Weighted cluster bounds for the attractive Hubbard model on the Laves graph at n = 1

Spin-½ electrons move on an infinite three-dimensional lattice with sites A, B, C and D in each cell. Each cell's bonds, with the far end's cell offset in brackets, are A–B, A–C, A–D, B–C(1,0,0), C–D(0,1,0), D–B(0,0,1). Each site has three bonds.

  H = −Σ_bonds t T_ij + Σ_sites (U/2) q_i²,

with T_ij = Σ_σ (c†_iσ c_jσ + h.c.) and q_i = n_i − 1. Here t = 1 and U = −1. There is n = 1 electron per site, and e is the ground-state energy per site. How well do clusters of 2 to 8 sites, and stars, bound e from below?

Bounds are rounded outwards (lower ones down, upper ones up), and levels are rounded down unless marked “about”; a tiny safety margin can shift even round values. Unless stated otherwise, gaps and percentages come from the printed numbers.

Single bonds. Sharing each site's terms equally among its bonds writes H as a sum of two-site operators h.
  6 per cell: h = −T_12 − (1/6)(q_1² + q_2²). Its covalent and even ionic singlets form [[0, −2], [−2, −1/3]]. With N = 0 to 4 electrons the lowest levels are −1/3, −7/6, −1/6 − (1/6)√145 ≥ −2.1736, −7/6 and −1/3.
The minima add, so e ≥ 6 × (−2.1736)/4 = −3.2604.

Stars. Give each site its own terms and half of each of its bonds. Its neighbours then enter through a single orbital 2, with hopping ½√(Σt²).
  Σt² = 3 × 1², so h = −√0.75 T_12 − 0.5 q_1², with lowest levels −0.5, −0.25 − 0.25√13 ≥ −1.1514, −2, −0.25 − 0.25√13 ≥ −1.1514 and −0.5 for N = 0 to 4.
So e ≥ 4 × (−2.0000)/4 = −2.0000.

Upper bounds come from trial states. Uncorrelated sites, filled at random so as to minimize just the on-site terms, have energy −0.5. A Hartree–Fock state with no appreciable local spins and about equal densities on all sites gives e ≤ −1.7877. Separate rods holding 5/6 of the bonds, in matrix-product states of bond dimension 50, give e ≤ −1.5096. A gap is the distance from a lower bound to −1.7877, relative to the energy −0.5 + 1.7877 = 1.2877 gained over the uncorrelated sites.

Anderson's clusters. Averaging a ground state over the lattice's symmetries keeps its energy and gives equivalent terms equal means. All sites are equivalent. So if a cluster operator h has the same total coefficient, for each type of term, as one cell of H, then 4e = ⟨h⟩, which is at least the lowest level λ of h over all sectors of particle number and Sᶻ. Particle–hole symmetry makes a chemical potential unnecessary. A cluster's means refer to the lowest state of h, or to a mixture if there are several. The table gives the lower bound on e when each total is shared equally, and when the shares are optimized. Sites are named by position, so B100 is site B of cell (1,0,0).
row | sites | shape | bonds | largest sector | equal weights | optimized | gap | seconds
(a) | A000 B000 C000 | path | 2 | 9 | −2.4218 | −2.3861 | 46% | <0.1
(b) | A000 B000 C000 D000 | star | 3 | 36 | −2.0716 | −2.0001 | 16% | <0.1
(c) | A000 B000 C000 D000 B001 | tree | 4 | 100 | −2.2470 | −2.0001 | 16% | 0.2
(d) | B000 A100 B100 C100 D100 D110 | tree | 5 | 400 | −2.1040 | −1.9971 | 16% | 0.2
(e) | A000 B000 C000 D000 B001 D010 C100 | tree | 6 | 1225 | −2.2713 | −2.0001 | 16% | 0.8
(f) | A000 B000 A100 C100 A110 D110 B111 | tree | 6 | 1225 | −2.1967 | −1.9971 | 16% | 1
(g) | A000 B000 A100 C100 A110 D110 A111 B111 | tree | 7 | 4900 | −2.2643 | −1.9971 | 16% | 14
(h) | B010 C100 A110 B110 C110 D110 B111 D120 | tree | 7 | 4900 | −2.0988 | −1.9634 | 14% | 3
With equal weights (c), (d), (e), (f), (g) and (h) each lose to some smaller cluster. Optimized, (b) with 4 sites beats every equal-weight row.

Number the sites as listed, from 1. Row (a) has bonds 12 13. Its optimized weights round to
  h = −6(T_12 + T_13)/2 − 2 q_1².
With 0, 1, 2, … electrons the lowest levels are about −2.00, −5.36, −9.544, −9.544, −9.544, −5.36, −2.00. The proved minimum gives e ≥ −9.5441/4 ≥ −2.3861.

Row (b) has bonds 12 13 14. Its optimized weights round to
  h = −6(T_12 + T_13 + T_14)/3 − 2 q_1².
The levels are about −2.00, −4.61, −8.000, −8.000, −8.000, −8.000, −8.000, −4.61, −2.00. The proved minimum gives e ≥ −8.0001/4 ≥ −2.0001.

Row (d) has bonds 14 23 24 25 46. Its optimized weights round to
  h = −3.99(T_14 + T_23 + T_25 + T_46)/4 − 2.01 T_24 − 2(q_2² + q_4²)/2.
The levels are about −2.00, −4.00, −6.59, −7.27, −7.988, −7.988, −7.988, −7.988, −7.988, −7.27, −6.59, −4.00, −2.00. The proved minimum gives e ≥ −7.9883/4 ≥ −1.9971.

Row (h) has bonds 15 26 34 35 36 58 67. In its certificate, h is the sum over rows of the coefficient times the average of the operators.
operators | equal share | mean at equal shares (uncertified) | optimized coefficient, rounded
T_ij, total −6:
  T_15, T_26, T_58, T_67 | 4/7 | 1.31 | −3.51
  T_34 | 1/7 | 1.71 | −0.04
  T_35, T_36 | 2/7 | 0.71 | −2.45
q_i², total −2:
  q_1², q_2², q_7², q_8² | 1/2 | 0.68 | 0
  q_3² | 1/8 | 0.54 | −0.41
  q_4² | 1/8 | 0.57 | 0.03
  q_5², q_6² | 1/4 | 0.53 | −1.62
The levels are about −2.00, −3.62, −5.55, −6.59, −7.815, −7.851, −7.854, −7.854, −7.854, −7.854, −7.854, −7.851, −7.815, −6.59, −5.55, −3.62, −2.00. The proved minimum gives e ≥ −7.8537/4 ≥ −1.9635. A separate certificate, not shown, has less rounded coefficients, and its own minimum over all particle numbers gives −1.9634. Equal weights let ⟨T_34⟩ exceed ⟨T_35⟩ by 1.00, and the optimum brings both to about 1.12.

Reweighting (h) gains 0.1354, or 44% of its gap at equal weights. By the unrounded bounds of separate runs, reweighting only T_ij gives 68% of that gain and only q_i² gives 21%.

The gap 0.1757 of (h) splits among the terms of H by the difference of their uncertified means:
term | coefficient per site | mean in the bound | in the best trial state | part of the gap
T_ij | −1.5 | 1.121 | 1.025 | 0.144
q_i² | −0.5 | 0.563 | 0.500 | 0.032

Result: −1.9634 ≤ e ≤ −1.7877, a gap of 14%. The lower bound comes from the separate certificate for row (h).